Where are the electrons of Bi⁶⁷⁺?

Bi⁶⁷⁺ (sulfur-like bismuth) has 16 electrons and a fixed nucleus, with H = Σᵢ(−½∇ᵢ² − 83/rᵢ) + W (continuum, nonrelativistic, atomic units), where W sums 1/rᵢⱼ over 120 pairs. Let n count the electrons within R of the nucleus. Bound ⟨n⟩ in an exact ground state, of energy E, for R = 0.025, 0.11 and 0.23 bohr.

Bounds are rounded outwards (lower ones down, upper ones up). The gap and percentages come from the printed numbers.

The Hartree–Fock determinant [Ne] 3s² 3p⁴ ³P gives E ≤ −14852. So for any number t, a lower bound L on H + tn gives, in the ground state, t⟨n⟩ ≥ L − E ≥ L + 14852. Smearing the 16 electrons to Gaussians of width s lowers their repulsion, and their difference from a screening charge (charges q shaped like exp(−r²/a²)) has a positive Coulomb energy. Dropping that square gives Onsager's inequality W ≥ Σᵢu(rᵢ) − D, with u(r) = maxₛ[Σq erf(r/√(a² + s²))/r − 1/(√(2π)s)] and D = ΣΣqq′/√(π(a² + a′²)). That leaves independent electrons, whose lowest levels we add up. At t = 0, (q, a) = (1.8, 0.018), (6.7, 0.053), (7.4, 0.15) gives D ≤ 1249.62 (the unrounded sum of self-energies near 71.8, 338, 146 and cross terms near 243, 99.5, 352). At a few radii, with one term for each Gaussian and the smeared electron's self-energy last, adding the terms as rounded:

r | best s | u(r) | screened charge 83 − ru
0.01 | 0.012 | 88 + 138 + 55 − 33 = 248 | 80.5
0.02 | 0.015 | 70 + 131 + 55 − 27 = 229 | 78.4
0.05 | 0.025 | 35.2 + 103.5 + 53.0 − 16.0 = 175.7 | 74.2
0.1 | 0.045 | 17.9 + 64.2 + 46.9 − 8.9 = 120.1 | 71.0
0.2 | 0.087 | 9.0 + 33.3 + 33.2 − 4.6 = 70.9 | 68.8
0.5 | 0.24 | 3.59 + 13.35 + 14.62 − 1.66 = 29.90 | 68.1

Lower bounds on the filled levels of −½∇² − 83/r + u are 1s² −3212.32, 2s² −710.27, 2p⁶ −696.03, 3s² −292.40, 3p⁴ −286.75, so E ≥ −13753.16 − 1249.62 ≥ −15003. That gap, 151 or 1.0% of the upper bound's size, gets divided by t, so t can't be small, while a large t distorts the atom.

The term tn is a barrier of radius R for t > 0, which bounds the count from below, and a well for t < 0, which bounds it from above. The screening is refitted each time. The table has the best t tried from a round series, and, if that gives information, a smaller and a larger one (or two smaller ones for the well at R = 0.23, where the deepest tried was best).

R | t | L | count
0.025 | 500 | −14013 | ≥ 1.6
0.025 | 1000 | −13102 | ≥ 1.7
0.025 | 2000 | −11550 | ≥ 1.6
0.025 | −500 | −16072 | ≤ 2.5
0.025 | −1000 | −17232 | ≤ 2.4
0.025 | −2000 | −19930 | ≤ 2.6
0.11 | 150 | −13516 | ≥ 8.9
0.11 | 300 | −12106 | ≥ 9.1
0.11 | 700 | −9714 | ≥ 7.3
0.11 | −70 | −15738 | ≤ 12.7
0.11 | −150 | −16713 | ≤ 12.5
0.11 | −300 | −18683 | ≤ 12.8
0.23 | 70 | −13974 | ≥ 12.5
0.23 | 150 | −12906 | ≥ 12.9
0.23 | 300 | −11237 | ≥ 12.0
0.23 | −300 | −19677 | ≤ 16.1 (no information)
0.23 | −700 | −26054 | ≤ 16.1 (no information)
0.23 | −1500 | −38835 | ≤ 15.99

For the barrier of height 1000 and radius 0.025, (q, a) = (1.7, 0.02), (7.1, 0.061), (7, 0.14) gives D ≤ 1201.30 and, per electron, the lower bounds 1s² −2489.74, 2p⁶ −657.54, 2s² −655.38, 3s² −278.47, 3d⁴ −276.93, so H + tn ≥ −11900.14 − 1201.30 ≥ −13102. Hence ⟨n⟩ ≥ (−13102 + 14852)/1000 ≥ 1.7.

For the well of depth 1000 and radius 0.025, (q, a) = (2.1, 0.018), (6.3, 0.048), (7.5, 0.14) gives D ≤ 1365.27 and, per electron, the lower bounds 1s² −4002.42, 2p⁶ −757.48, 2s² −747.83, 3p⁶ −303.43, so H + tn ≥ −15865.96 − 1365.27 ≥ −17232. Hence ⟨n⟩ ≤ (−17232 + 14852)/(−1000) ≤ 2.4.

Taking the best rows, and that the count lies between 0 and 16:

R | subshells with ⟨r⟩ < R | determinant's count | certified count | enclosed charge 83 − ⟨n⟩
0.025 | 1s | 2.0 | 1.7 to 2.4 | 80.6 to 81.3
0.11 | 1s 2s 2p | 10.1 | 9.1 to 12.5 | 70.5 to 73.9
0.23 | 1s 2s 2p 3s 3p | 15.0 | 12.9 to 15.99 | 67.01 to 70.1

The intervals span 35%, 34% and 21% of the determinant's counts. On average at most 3.1 electrons lie beyond 0.23 bohr, and at least 0.01 do.